Certified correlations of a spin-(½, 1, ½, ½) Heisenberg strip with four sites, three hexagons and three octagons per cell

Each cell n ∈ ℤ has spins aₙ, bₙ, cₙ and dₙ of lengths ½, 1, ½ and ½ (ħ = 1), and

H = Σₙ [aₙ·bₙ + bₙ·cₙ + bₙ·dₙ + 0.75 (aₙ·aₙ₊₁ + cₙ·cₙ₊₁ + dₙ·dₙ₊₁)].

Bound the mean of O = dₙ·bₙ₊₁, averaged over n, in every ground state, and then other correlations.

Bounds, including those on probabilities, are rounded outwards (lower ones down, upper ones up). Widths and probabilities come from the printed bounds.

The spectrum of O runs from −1 to 0.5. A matrix-product state of bond dimension χ = 48 has energy at most U = −2.9436 per cell. A ground state of H is a trial state for H + tΣₙO, so if that operator's energy is at least L(t), then t⟨O⟩ ≥ L(t) − U.

For t = 1, that operator is the sum of the translates of

K = 0.35 a₁·b₁ + 0.65 a₂·b₂ + 0.35 b₁·c₁ + 0.65 b₂·c₂ + 0.55 b₁·d₁ + 0.45 b₂·d₂ + 0.75 a₁·a₂ + 0.75 c₁·c₂ + 0.75 d₁·d₂ + d₁·b₂.

The lowest sectors of K begin at −3.042 for total spin 0, −3.0525 for 1 and −2.613 for 2. So ⟨O⟩ ≥ (−3.053 + 2.9436)/1 ≥ −0.110.

Averaged over translations, any state's density matrix on the consecutive sites c₁, d₁, a₂, b₂, c₂, d₂, a₃, b₃, c₃, d₃ (written c₁…d₃) has equal marginals on its first and last six spins. Minimizing the energy over all such matrices, at round values of t picked with hindsight from the optimization below, gives:

t | L(t) | ⟨O⟩
−10 | −7.831 | ≤ 0.489
−5 | −5.367 | ≤ 0.485
−2 | −3.932 | ≤ 0.495
0.5 | −2.917 | ≥ 0.053
1 | −2.877 | ≥ 0.066
2 | −3.829 | ≥ −0.443

With t optimized for each side, and shown rounded, the interval closes as follows. Each row rests on separate certificates, which are not printed. At infinite t, H drops out, which leaves a bound on O alone, such as an end of its spectrum. Widths are fractions of the operator's spectral range.

best cluster tried of each length, by L(0) | L(0) | best t (lower, upper) | ⟨O⟩ | width | time
c₁…a₃ | −3.240 | 0.7967, −∞ | −0.034 to 0.5 | 36% | 0.1 s
a₁…d₂ | −3.240 | 0.895, −∞ | 0.003 to 0.5 | 33% | 0.3 s
b₁…b₃ | −3.123 | 0.863, −6.4 | 0.055 to 0.491 | 29% | 0.9 s
c₁…d₃ | −3.073 | 0.82, −4.2 | 0.105 to 0.485 | 25% | 3 s

Without any U, c₁…d₃ allows −1 to 0.5; with U = −2.062 (χ = 1), −0.812 to 0.5; with U = −2.7 (χ = 2), −0.162 to 0.5; with U = −2.838 (χ = 4), −0.014 to 0.499; with U = −2.917 (χ = 8), 0.073 to 0.490.

The same method bounds other means. The last two columns, from the density matrix that gives L(0) and from the trial state, are uncertified.

operator | spectral range | proved on c₁…d₃ | width | at L(0) | trial state
aₙ·bₙ | 1.5 | −0.957 to −0.304 | 44% | −0.702 | −0.792
aₙ·aₙ₊₁ | 1 | −0.686 to −0.114 | 57% | −0.438 | −0.253
cₙ·dₙ | 1 | 0.105 to 0.25 | 15% | 0.234 | 0.235
dₙ·aₙ₊₁ | 1 | −0.354 to −0.008 | 35% | −0.189 | −0.172
dₙ·bₙ₊₁ | 1.5 | 0.105 to 0.485 | 25% | 0.361 | 0.317
bₙ·bₙ₊₁ | 3 | −1.219 to −0.163 | 35% | −0.741 | −0.596
aₙ·bₙ₊₁ | 1.5 | 0.139 to 0.486 | 23% | 0.381 | 0.317
dₙ·aₙ₊₂ | 1 | −0.133 to 0.247 | 38% | 0.166 | 0.115
dₙ·bₙ₊₂ | 1.5 | −0.748 to 0.172 | 61% | −0.377 | −0.215

These averages over n have consequences. The spins aₙ and bₙ add up to ½ with mean probability 53.6 to 97.2%. The signs of ⟨dₙ·aₙ₊₂⟩ and ⟨dₙ·bₙ₊₂⟩ stay open.